Six quantum particles joined as a network of 7 bonds: bounds from springs

Six distinguishable particles of mass 1 move in the one-dimensional continuum at zero total momentum. They are bonded along 12, 14, 16, 23, 34, 45, 56, and H = Σpᵢ²/2mᵢ + Σ_bonds v(r), with ħ = 1. Bound the ground-state energy E for v = ln r and v = r⁶.

Bounds are rounded outwards (lower ones down, upper ones up), and the constants in their formulas in the safe direction. Percentages come from the printed numbers.

If the kinetic energy is at least Σap², with each p conjugate to its bond, then E is at least the sum of the lowest levels e(a) of ap² + v. The naive split divides each particle's 1/2m equally among its bonds. Any springs kr²/2 on the bonds give a split that wastes nothing: if their ground state has ⟨r²⟩ = (1/2)D on a bond, then a = kD²/2 and p = Σₗ⟨rₗ·r⟩pₗ/⟨r²⟩ (optimized Hall–Post). In the tables D, a and e are rounded down in turn, and sums count each bond of a row. For k = 1 the normal modes' z = ω² solve (z − 1)(z − 2)(z − 3)²(z − 5) = 0, and are 1, 2, 3, 3, 5, so Σω = ΣD ≈ 8.114.
bonds | naive a | D | a
12, 16, 34, 45 | 1/6 + 1/4 = 5/12 | 1.16276 | 0.67600
14 | 1/6 + 1/6 = 1/3 | 1.06768 | 0.56997
23, 56 | 1/4 + 1/4 = 1/2 | 1.19782 | 0.71738

For v = ln r, scaling gives e(a) ≥ −0.529838 + (ln a)/2. The best springs obey k ∝ 1/D, solved by iteration (0.05 s) and rounded.
bond | naive e | e at k = 1 | tuned k | D | a | e
12 (×4) | −0.9676 | −0.72562 | 0.89 | 1.23043 | 0.67371 | −0.72732
14 | −1.0792 | −0.81093 | 1 | 1.09483 | 0.59932 | −0.78582
23 (×2) | −0.8765 | −0.69592 | 0.85 | 1.28821 | 0.70528 | −0.70442
Summing over bonds gives E ≥ −6.7026 (naive), −5.10525 (k = 1) and −5.10394 (tuned k). Parabolas α + 3.34 kr²/2 that touch v lie above it, so envelope theory gives Σα + (1/2)Σω ≤ −7.3253 + 3.8326 × √3.34, and E ≤ −0.3209. A Gaussian with variances sD has ⟨H⟩ ≤ 0.95815/s + 3.5 ln s − 3.7329, so E ≤ −4.7671 at s = 0.274. Write it as exp(−ρ²/4s). Any function of this hyperradius ρ sees at most −0.76652∇² + 7 ln ρ − 8.6199 in 5 dimensions, the operator that reproduces those terms, so E ≤ −4.8732. A sum of 50 Gaussians reaches −4.9960 (12 s).
Thus −5.10394 ≤ E ≤ −4.9960. Relative to ⟨T⟩ = 3.5, the three splits fall short by 49%, 3.1% and 3.1%, and the envelope misses by 134%. Tuning the springs closes 1% of the gap left at k = 1.

For v = r⁶, scaling gives e(a) ≥ 1.1448 a^(3/4). The best springs obey k ∝ D², solved by iteration (0.04 s) and rounded.
bond | naive e | e at k = 1 | tuned k | D | a | e
12 (×4) | 0.5937 | 0.85347 | 0.97 | 1.18386 | 0.67973 | 0.85700
14 | 0.5022 | 0.75096 | 0.86 | 1.12043 | 0.53980 | 0.72094
23 (×2) | 0.6807 | 0.89236 | 1 | 1.20524 | 0.72630 | 0.90067
Summing over bonds gives E ≥ 4.2384 (naive), 5.94956 (k = 1) and 5.95028 (tuned k). Parabolas α + 1.47 kr²/2 that touch v lie below it, so envelope theory gives Σα + (1/2)Σω ≥ −1.6054 + 3.9837 × √1.47, and E ≥ 3.2245. A Gaussian with variances sD has ⟨H⟩ ≤ 0.99594/s + 173.18 s³, so E ≤ 6.3463 at s = 0.209. Functions of its hyperradius see at most −0.79676∇² + 0.54978 ρ⁶ in 5 dimensions, so E ≤ 6.1475. A sum of 50 Gaussians reaches 6.0368 (2.0 s).
Thus 5.95028 ≤ E ≤ 6.0368. Relative to the best upper bound, the three splits fall short by 30%, 1.4% and 1.4%, and the envelope misses by 47%. Tuning the springs closes under 1% of the gap left at k = 1.